A moment bootstrap for the site-dependent Hubbard model on the dice lattice at n = 1

Spin-½ electrons move on an infinite two-dimensional lattice with sites A, B and C in each cell. Each cell's bonds, with the far end's cell offset in brackets, are A–B, B–A(1,0), C–A(1,0), B–A(0,1), C–A(0,1), C–A(1,1). Coordination numbers are 6 for A, and 3 for B and C.

  H = −Σ_bonds t T_ij + Σ_sites (U/2) q_i²,

with T_ij = Σ_σ (c†_iσ c_jσ + h.c.) and q_i = n_i − 1. Here t = 1; U = 4 on A; U = −2 on B and C. There is n = 1 electron per site, and e is the ground-state energy per site. Which families of operators raise the lower bound on e most?

Bounds on e are rounded outwards (lower ones down, upper ones up), and a tiny safety margin can shift even round values. Gaps and percentages come from the rounded bounds.

For any operators O_a, the matrix ⟨O_a† O_b⟩ is positive semidefinite. The expectation values (moments) of a ground state averaged over the symmetries of H, particle–hole included, obey this. So the least energy of all symmetric moments that do, and that have the given density, is a lower bound, which a sum of squares certifies. Sites are named by position, so B10 is site B of cell (1,0). The equations of motion
  [c↑(A11), H] = −[c↑(C00) + c↑(B01) + c↑(C01) + c↑(B10) + c↑(C10) + c↑(B11)] + 4(n↓(A11) − ½) c↑(A11),
  [c↑(B00), H] = −[c↑(A00) + c↑(A01) + c↑(A10)] − 2(n↓(B00) − ½) c↑(B00)
suggest which O to try.

Positive density matrices on single bonds, kept throughout, give e ≥ −4.0001. At that optimum the amplitudes g = ⟨c†_i↑ c_j↑⟩ around site A have Σg² = 6 × 0.500² ≈ 1.500, above Pauli's limit ⟨n↑⟩(1 − ⟨n↑⟩) = 0.500 × 0.500 ≈ 0.250. Operators are taken from windows: those of radius 0 to 3, counted in bonds, around the sites A00 B00 hold 2, 9, 20 and 36 sites. Taking as O every c_i and c†_i in the largest window gives −1.9880. That optimum has Σg² = 6 × 0.1886² ≈ 0.213. The site is empty, spin up, spin down or doubly occupied with probabilities 0.0702, 0.4298, 0.4298 and 0.0702, for which Cauchy–Schwarz allows 0.4298(√0.0702 + √0.0702)² ≈ 0.121, so no state has these moments. Adding b_iσ = (2n_i,−σ − 1)c_iσ gives −1.7657. With windows of radius 0, 1, 2 and 3 this bound is −4.0001, −1.8882, −1.7980 and −1.7657.

Upper bounds come from trial states. Uncorrelated sites, filled at random so as to minimize just the on-site terms, have energy −2/3. A BCS state (on-site pair amplitudes up to 0.28) gives e ≤ −1.5770. Separate strips holding 5/6 of the bonds, in matrix-product states of bond dimension 50, give e ≤ −1.4465. A gap is the distance from a lower bound to −1.5770, relative to the energy −2/3 + 1.5770 ≈ 0.9103 gained over the uncorrelated sites.

Each round now tries every remaining family and keeps the best. One-site operators fill the window of radius 2, and the others that of radius 1, which has 10 bonds. Here a pair i, j is a bond; a triple i, j, k is any three connected sites; l is two bonds from i; S is the spin. Adjoints and all spin components are included. The 4-site ρ is the density matrix of the sites B00 C00 A01 A10. A ground state also has ⟨[H, O]⟩ = 0, which is tried for number-conserving O of low degree whose equation needs no new moments. Trials above a size limit were skipped. Each entry is the rise of the rounded lower bound, in percent of the distance 0.1887 from −1.7657 to the upper bound, and 0 stands for anything under 0.05.
family | new moments at first | round 1 | round 2 | round 3 | round 4 | round 5 | round 6
{n_i, n_i², S_i, c†_i c_j} | 99 | 0 | 0 | 0 | 0 | 0.1 | 0
{c_i c_i, c_i c_j} | 35 | 0 | 0 | 0 | 0 | 0 | 0.1
q_i c_j | 78 | 7.6 | 0.6 | 0.3 | 0.6 | kept | kept
S_i c_j | 88 | 13.4 | kept | kept | kept | kept | kept
c†_i c_j c_j | 78 | 5.7 | 0.4 | 0.3 | 0.6 | 19.0 | kept
S_i S_j | 25 | 0 | 0 | 0 | 0 | 0 | 0
{c†_i b_j, b†_i b_j} | 137 | 0 | 0 | 0 | 0 | 0 | 0
S_i b_j | 88 | 5.8 | 1.4 | 1.5 | kept | kept | kept
c†_i c_j c_k | 1030 | 2.0 | 3.8 | not tried | not tried | not tried | not tried
c_i c_l | 67 | 0 | 0 | 0 | 0 | 0 | 0
S_i c_l | 226 | 2.4 | 4.0 | kept | kept | kept | kept
S_i S_l | 70 | 0 | 0 | 0 | 0 | 0 | 0
4-site ρ | 156 | 5.1 | 0.5 | 0.2 | 0.6 | 0.9 | 0.4
⟨[H, O]⟩ = 0 | 0 | 0 | 0.1 | 0.1 | 0.3 | 0.2 | 0.8
Once q_i c_j is in, the gain from c†_i c_j c_j grows from 0.6% to 19.0%. Most of what q_i c_j offered in round 1 is also supplied by S_i c_j. Most of what c†_i c_j c_j offered in round 1 is also supplied by S_i c_j.

In the ladder each row adds to those above it. The last columns are some uncertified means at one optimum. Sums and limits use their unrounded values.
added | moments | largest matrix | seconds for this solve alone | lower bound | gap | q_i² on A | q_i² on B and C | T_ij | S_i·S_j | Σg² | its Cauchy–Schwarz limit
bonds only | 8 | 4 | <0.1 | −4.0001 | 266% | 0.500 | 0.500 | 2.000 | −0.375 | 1.500 | 0.250
c_i | 17 | 36 | <0.1 | −1.9880 | 45% | 0.140 | 0.860 | 0.754 | −0.064 | 0.213 | 0.121
b_i | 46 | 72 | <0.1 | −1.7657 | 21% | 0.327 | 0.836 | 0.713 | −0.001 | 0.191 | 0.220
S_i c_j | 134 | 92 | 0.1 | −1.7404 | 18% | 0.368 | 0.798 | 0.727 | −0.049 | 0.198 | 0.233
S_i c_l | 406 | 128 | 0.7 | −1.7328 | 17% | 0.367 | 0.791 | 0.725 | −0.055 | 0.197 | 0.232
S_i b_j | 604 | 148 | 0.8 | −1.7299 | 17% | 0.371 | 0.790 | 0.725 | −0.054 | 0.197 | 0.233
q_i c_j | 758 | 168 | 2 | −1.7288 | 17% | 0.373 | 0.787 | 0.726 | −0.055 | 0.198 | 0.234
c†_i c_j c_j | 932 | 188 | 2 | −1.6930 | 13% | 0.370 | 0.748 | 0.720 | −0.052 | 0.195 | 0.233
⟨[H, O]⟩ = 0 | 932 | 188 | 2 | −1.6914 | 13% | 0.378 | 0.740 | 0.725 | −0.055 | 0.197 | 0.235
A spin with six neighbours has Σ_j S_i·S_j ≥ −2. In the row 'bonds only', site A holds a spin with probability 0.500, which allows −1.000, yet the sum is −2.250. The later rows respect this to 0.01 at that site.

From the bound −1.6914 after round 6, leaving out c_i costs 0.1694; b_i costs 0.0969; c†_i c_j c_j costs 0.0371; q_i c_j costs 0.0286; S_i c_j costs 0.0040; S_i b_j costs 0.0027; S_i c_l costs 0.0018; ⟨[H, O]⟩ = 0 costs 0.0016.

The gap 0.1144 of the best bound splits among the terms of H by the difference of their uncertified means:
term | coefficient per site | mean in the bound | in the best trial state | part of the gap
q_i² on A | 2/3 | 0.3782 | 0.5044 | 0.084
q_i² on B and C | −2/3 | 0.7398 | 0.6549 | 0.057
T_ij | −2 | 0.7251 | 0.7384 | −0.027

Result: −1.6914 ≤ e ≤ −1.5770, a gap of 13%.